Branching on symmetry in a 2-RDM bound: 8 electrons in 6 orbitals of nitroxyl with its N–H bond stretched to 1.80 Å

Nitroxyl (HNO, SMILES N=O), with its N–H bond stretched from 1.06 to 1.80 Å. It lies in the xy plane. Bond lengths in Å: N–O 1.20. We keep 8 electrons in 6 atom-centred combinations of RHF/def2-SVP orbitals, and freeze the other 8. They are 1 = p(N→H), 2 = s(H), 3 = sp(N), 4 = pz(N), 5 = pz(O), 6 = p(O).

H = Σ h_pq E_pq + ½ Σ (pq|rs)(E_pq E_rs − δ_qr E_ps), where E_pq = a_p†a_q + b_p†b_q, and a and b annihilate up and down electrons. Our bounds are for this finite model, defined by these rounded integrals, with h_pq = h_qp, (pq|rs) = (qp|rs) = (rs|pq) and all others zero. Repulsion integrals under 2 were replaced by their mean field. All energies are in millihartree.
h11 = −3903, h22 = −2284, h33 = −4007, h44 = −3876, h55 = −3757, h66 = −3763, h12 = −31, h13 = −93, h16 = 148, h23 = −86, h26 = −4, h36 = −47, h45 = −110
(11|11) = 763, (11|22) = 324, (11|33) = 664, (11|44) = 671, (11|55) = 377, (11|66) = 382, (22|22) = 651, (22|33) = 279, (22|44) = 279, (22|55) = 207, (22|66) = 211, (33|33) = 790, (33|44) = 677, (33|55) = 332, (33|66) = 331, (44|44) = 749, (44|55) = 392, (44|66) = 382, (55|55) = 818, (55|66) = 739, (66|66) = 825
(12|12) = 8, (13|13) = 99, (14|14) = 42, (16|16) = 5, (23|23) = 2, (34|34) = 110, (35|35) = 2, (36|36) = 2, (45|45) = 6, (56|56) = 41
(11|12) = −19, (11|13) = 41, (11|16) = 3, (11|23) = 5, (11|36) = 6, (11|45) = −9, (22|13) = 45, (22|16) = 3, (22|23) = −8, (22|26) = −11, (22|36) = 4, (33|12) = −22, (33|13) = −20, (33|16) = 8, (33|23) = 3, (33|36) = −4, (33|45) = −18, (44|12) = −22, (44|13) = 8, (44|23) = 4, (44|36) = 2, (44|45) = −9, (55|12) = −7, (55|13) = −10, (55|16) = 2, (55|23) = 4, (55|36) = −2, (55|45) = −11, (66|12) = −7, (66|13) = −12, (66|16) = 3, (66|23) = 4, (66|36) = −2, (66|45) = −10
(12|13) = 8, (13|16) = 6, (13|23) = −6, (13|36) = 7, (13|45) = −3, (14|24) = −2, (14|34) = 17, (14|35) = −2, (14|56) = −4, (15|34) = −3, (16|45) = −3, (34|35) = −9

We want a narrow window on the energy E of the lowest singlet. Does symmetry help more than further positivity conditions? The variational 2-RDM (two-electron reduced density matrix) lower bound, or bootstrap, is a semidefinite program. Its unknowns are the one- and two-body moments (expectation values), and it minimizes ⟨H⟩ under conditions that the true state meets. The moments that it finds, the minimizer, need not be those of any state. They can be taken real, and averaged over spin rotations and the changes of orbitals' signs that leave H unchanged. We start with the sum rules ⟨N⟩ = 8, ⟨E_pq N⟩ = 8⟨E_pq⟩ and ⟨S²⟩ = 0, and with ⟨O†O⟩ ≥ 0 for every O that removes two electrons (the P condition), adds two (Q) or moves one (G). Our plan from the start is to branch on a symmetry. In the first step we compare that with some cheap conditions, and then we set a target for the gap. At each later step we try further conditions, going on to larger ones, up to a limit, if none gains much. We shortlist them by their results, and from that list keep the cheapest that meets the target, or else the cheapest that gains at least two thirds as much as the best.

For orbital 1, say, α1 = a1†a1, β1 = b1†b1, α1′ = 1 − α1, n1 = E11, m1 = 2 − n1, q1 = n1 − 1, S1 is its spin, and z1 and s1 project on zero and single occupation. A configuration lists the number of electrons in each orbital. The upper bound comes from a trial state, here the lowest singlet eigenvector, at −17533.762. Its main configurations, with their weights rounded down, are 112112 43.6%, 112022 13.7%, 212021 10.0%, 212111 7.7%, 022112 5.0%, 112202 4.9%. Numbers are computed in floating point unless they are called proved. Proved bounds are rounded outwards. Unproved energies and gains can be off by 1 in their last digit, as we round them so that they add up. Working uses the printed numbers, an expectation value given without working uses the unrounded moments, and a 0 may be a small number rounded.

Step 1. P, Q and G give −17540.040, which leaves a gap of 6.278. We show a few of the moments, rounded, in units of 10⁻⁴. We mostly pick ones that differ a lot from the trial state's, or that a test below depends on.
moment | meaning | trial state | minimizer
S1·S4 | spin correlation of p(N→H) and pz(N) | 273 | 565
S1·S5 | spin correlation of p(N→H) and pz(O) | −297 | −576
S1·S6 | spin correlation of p(N→H) and p(O) | −313 | −425
S2·S4 | spin correlation of s(H) and pz(N) | −273 | −654
S2·S5 | spin correlation of s(H) and pz(O) | 251 | 498
E16 | an electron from p(O) to p(N→H) | −4014 | −4062
E43² | a pair from sp(N) to pz(N) | −679 | −778
Against the trial state, the minimizer changes the terms of H that move no electrons by −8.30. Among the others, it saves most on moving an electron from p(O) to p(N→H) (−1.57), then a pair from sp(N) to pz(N) (−1.09), then an electron from sp(N) to s(H) (−0.55).

Erdahl's T1 condition is ⟨O†O + OO†⟩ ≥ 0 for any sum O of products of three annihilators. The three-body terms cancel. T2 is like T1, but for products of a creator followed by two annihilators. Three sets in braces give the orbitals for each of O's three factors. Doublet or quartet limits O to that spin.
A condition's cost is its number of Lagrange multipliers: one for an equation or inequality, and r(r + 1)/2 for each spin block with r rows, which makes 2034 for P, Q and G. Its least eigenvalue is that of its matrix at the current minimizer, in the moments' units, with a row for each distinct product of operators. Its gain is the rise in the bound when we add it and solve again.
To search for good orbitals for a type of condition, we estimate the gains of many choices, solve with up to three of the most promising, and list the best. Other candidates may just take the orbitals of a numbered test. In all we solve with 7 conditions, and list 3.
condition | cost | least eigenvalue | gain
doublet T2 on {1,2,3,4,6}†{4}{3,4,5} | 325 | −37 | 0.197
T1 on {4,5}{1,2,4}{1,2,5,6} | 480 | −78 | 0.293
T2 on {1,2,3,6}†{3,4}{4,5} | 484 | −33 | 0.186

Now consider symmetry. Every term of H changes the number of electrons in {4,5} by an even amount, so an eigenstate can be taken to have a definite parity there, which is that of the number of singly occupied orbitals.
{4,5} is even in the trial state, which requires −s4 + s5 = 0. The minimizer has ⟨−s4 + s5⟩ = −6482 + 6394 = −88, which shows that it mixes in the other parity.

We can ask that a few orbitals have a positive reduced density matrix, with only the electron numbers and spins that the other orbitals can complete. Its higher moments are new unknowns, shared with any other condition on those orbitals.
We can add the density matrix of such a set with both parities, or branch: solve once with only its even states and once with only its odd ones, and take the lower of the two bounds.
orbitals | both parities | even | odd | gain
{4,5} | −17540.040 | −17539.108 | −17493.951 | 0.932
As planned, we branch on {4,5}, which gains more than the best of the conditions above, though we put a low cap on their cost. Adding all of T1 instead would gain 1.149 at a cost of 2695. The odd branch is already above the trial state, so only the even one needs more work, and its gap is 5.346. We set a target of 0.7. From now on, a density matrix keeps only the states that can occur in that branch.

Step 2. The unit is now 10⁻⁵.
moment | meaning | trial state | minimizer
S1·S4 | spin correlation of p(N→H) and pz(N) | 2725 | 4372
S2·S4 | spin correlation of s(H) and pz(N) | −2732 | −4345
S4·S5 | spin correlation of pz(N) and pz(O) | −47701 | −48059
E16 | an electron from p(O) to p(N→H) | −40137 | −40335
E43² | a pair from sp(N) to pz(N) | −6786 | −7795

The negative eigenvalues of the whole T1 matrix, over spin orbitals, add up to −7746 in those units, with most weight on products of the orbitals 122 (10%), 145 (7%), 455 (7%) and 445 (6%). Those of T2 add up to −60747, led by 5†12 (4%), 2†14 (3%), 4†45 (3%) and 4†12 (3%).

To find the numbered tests, we scan thousands of simple inequalities at the minimizer, and pick a few that it breaks, favouring short ones with a large estimated gain.

(1) This tests the spins and occupations of p(N→H), pz(N) and pz(O) with the T2 operators u = b4†a4a5 and v = b1†a1a5, writing (u,v) for ⟨u†v + vu†⟩.
(u,u) = ⟨α4β4′α5 + α4′β4α5′⟩ = ⟨β4 − α4β4 + α4α5 − β4α5⟩ = 39461 − 7339 + 805 − 32844 = 83
(v,v) = ⟨α1β1′α5 + α1′β1α5′⟩ = ⟨β1 − α1β1 + α1α5 − β1α5⟩ = 59677 − 26116 + 37048 − 39915 = 30694
(u,v) = ⟨−a1†b4†b1a4⟩ = 2915
For O = 12u − v, (O,O) = 144(83) + 30694 − 24(2915) = −27314, which is impossible. The trial state gives 11181.

(2) X = β2 + β4 + β5 − α4 − α5 takes integer values, so X(X − 1) ≥ 0.
⟨½X(X − 1)⟩ = ⟨α4 + α5 − β2α4 + β2β4 − β2α5 + β2β5 − α4β4 + α4α5 − β4α5 − α4β5 + β4β5 − α5β5⟩ = 39461 + 61302 − 22528 + 19631 − 30908 + 33504 − 7339 + 805 − 32844 − 32844 + 805 − 29179 = −134, which is impossible. The trial state gives 174. Mixing in 134/308 ≈ 44% of the trial state would repair it, so alone it can close at most that much of the gap.

Braces limit O to some orbitals. A density matrix has a row for each allowed state. Higher moments are chosen to make the least eigenvalue as large as possible, even where kept conditions share them.
We solve with 12 conditions, and list 9.
condition | cost | least eigenvalue | gain
(2) alone | 1 | – | 0.069
(1) with any coefficients | 3 | −192 | 0.162
(2) for every choice of orbitals | 60 | – | 0.069
density matrix of {1,4,5,6} | 161 | −216 | 2.034
quartet T1 | 210 | 90 | 0.000
T1 on {1,2,3,6} | 220 | −249 | 0.158
T2 on {1,4,5} | 423 | −519 | 0.304
quartet T2 on {1,2,4,5,6}†{1,4,5}{2,4,5} | 465 | −603 | 0.817
T1 on {4,5}{1,2,4}{1,2,5,6} | 480 | −635 | 0.277
We keep the density matrix of {1,4,5,6}, and the gap falls to 3.312.

Step 3. The unit is now 10⁻⁴.
moment | meaning | trial state | minimizer
z3 | sp(N) empty | 52 | 75
S1·S5 | spin correlation of p(N→H) and pz(O) | −297 | −342
S2·S4 | spin correlation of s(H) and pz(N) | −273 | −326
E43² | a pair from sp(N) to pz(N) | −679 | −804
E26E63 | electrons from p(O) to s(H) and from sp(N) to p(O) | −134 | −241

The negative eigenvalues of T1 add up to −360, led by 122 (16%), 223 (12%), 226 (9%) and 445 (8%). Those of T2 add up to −3403, led by 1†12 (3%), 2†45 (3%), 2†12 (3%) and 1†22 (2%).

(3) This tests the amplitude for moving an electron from sp(N) to s(H) with the T2 operators u = b3†a2a3, v = b3†a1a2, w = b6†a3a6 and x = b1†a1a3.
(u,u) = ⟨α2α3β3′ + α2′α3′β3⟩ = ⟨α3′ − α2α3′ + α2β3′ − α3′β3′⟩ = 11
(v,v) = ⟨α1α2β3′ + α1′α2′β3⟩ = ⟨1 − α1 − α2 − β3′ + α1α2 + α1β3′ + α2β3′⟩ = 61
(w,w) = ⟨α3α6β6′ + α3′α6′β6⟩ = ⟨β6′ + α3′α6′ − α3′β6′ − α6′β6′⟩ = 1139
(x,x) = ⟨α1β1′α3 + α1′β1α3′⟩ = ⟨α1 − α1β1 − α1α3′ + β1α3′⟩ = 3357
(u,v) = ⟨a1†a3 − a1†a3α2 − a1†a3β3′⟩ = 7
(u,w) = ⟨a2†b6†b3a6⟩ = −119
(u,x) = ⟨−a2†b1†b3a1⟩ = 98
(v,w) = 0
(v,x) = ⟨−a2†b1†b3a3⟩ = −241
(w,x) = ⟨a1†b6†b1a6⟩ = 229
For O = 16u − 4v + 2w − x, (O,O) = 256(11) + 16(61) + 4(1139) + 3357 − 128(7) + 64(−119) − 32(98) − 16(0) + 8(−241) − 4(229) = −2787, which is impossible. The trial state gives 1398. So alone it can close at most 2787/4185 ≈ 67% of the gap.

We solve with 14 conditions, and list 7.
condition | cost | least eigenvalue | gain
(3) alone | 1 | – | 0.086
(3) with any coefficients | 10 | −9.9 | 0.094
quartet T1 | 210 | 11 | 0.000
T1 on {1,2,3,6} | 220 | −30 | 0.232
density matrix of {1,2,3,4} | 360 | −2.9 | 2.115
quartet T2 on {1,2,3}†{1,3,4,5}{2,3,4,5} | 465 | −14 | 0.217
T2 on {1,2,3,6}†{1,3}{2,3} | 484 | −19 | 0.315
The last addition has raised the gain of T1 on {1,2,3,6} from 0.158 to 0.232. We keep the density matrix of {1,2,3,4}, and the gap falls to 1.197.

Step 4.
moment | meaning | trial state | minimizer
m3 | holes in sp(N) | 199 | 225
q2 | excess electrons in s(H) | 501 | 526
S3·S6 | spin correlation of sp(N) and p(O) | −10 | −24
E16 | an electron from p(O) to p(N→H) | −4014 | −4030
E63 | an electron from sp(N) to p(O) | 291 | 331
Against the trial state, the minimizer changes the terms of H that move no electrons by +0.42. Among the others, it saves most on moving an electron from p(O) to p(N→H) (−0.54), then an electron from sp(N) to p(O) (−0.43), then a pair from sp(N) to pz(N) (−0.37).

The negative eigenvalues of T1 add up to −249, led by 445 (16%), 345 (9%), 344 (9%) and 446 (8%). Those of T2 add up to −2250, led by 4†12 (4%), 1†24 (3%), 3†34 (3%) and 5†45 (2%).

A triangle inequality says that the probabilities of an occupation pattern on three spin orbitals and of its opposite have a nonnegative sum.
We solve with 12 conditions, and list 6.
condition | cost | least eigenvalue | gain
T1 on {1,2,3} | 37 | 26 | 0.000
quartet T1 | 210 | 8.5 | 0.000
density matrix of {1,2,3,6} | 287 | −2.7 | 0.456
all triangle inequalities | 440 | 17 | 0.000
quartet T2 on {4,5,6}†{1,3,4,5}{2,3,4,5} | 465 | −8.8 | 0.074
T2 on {1,3,4,6}†{3,5}{4,5} | 484 | −2.8 | 0.002
We keep the density matrix of {1,2,3,6}, and the gap falls to 0.741.

Step 5.
moment | meaning | trial state | minimizer
m3 | holes in sp(N) | 199 | 213
q2 | excess electrons in s(H) | 501 | 522
S3·S6 | spin correlation of sp(N) and p(O) | −10 | −15
E16 | an electron from p(O) to p(N→H) | −4014 | −4025
E23 | an electron from sp(N) to s(H) | 129 | 150

The negative eigenvalues of T1 add up to −131, led by 445 (16%), 344 (11%), 446 (10%) and 455 (9%). Those of T2 add up to −1407, led by 4†12 (3%), 5†34 (3%), 3†34 (3%) and 5†45 (3%).

We solve with 8 conditions, and list 5.
condition | cost | least eigenvalue | gain
quartet T2 on {1,3,4,5,6}†{2,5}{4,5} | 120 | −1.3 | 0.000
density matrix of {1,3,4,5} | 161 | −3.6 | 0.259
quartet T1 | 210 | 6.1 | 0.000
T1 on {1,2,3,4} | 220 | 27 | 0.000
quartet T2 on {4,5,6}†{1,3,4,5}{2,3,4,5} | 465 | −6.8 | 0.054
We keep the density matrix of {1,3,4,5}, and the gap falls to 0.482.

T2′ extends T2 by letting each of its two squares add its own single annihilators, on any of the same orbitals, to O.
That meets the target. Without branching, the same additions and the density matrix of {4,5} with both parities would leave 0.607. For comparison, the even branch would leave 4.409 with all of T1 at a cost of 2695, or 0.349 with all of T2′ at a cost of 30201.

For the conditions that we kept, the Lagrange multipliers write H as a constant plus terms with nonnegative expectation values (a sum-of-squares certificate, too long to print). Rounding them and the trial state, checking in exact arithmetic and rounding the result outwards proves that the odd branch is at least −17493.951, and that −17534.244 ≤ E ≤ −17533.761.
Evaluating the certificate in the trial state shows where the remaining gap is, rounded so as to add up: 0.023 in P, 0.051 in Q, 0.041 in G, 0.149 in the density matrix of {1,4,5,6}, 0.138 in the density matrix of {1,2,3,4}, 0.028 in the density matrix of {1,2,3,6} and 0.052 in the density matrix of {1,3,4,5}. The other condition has under 0.001.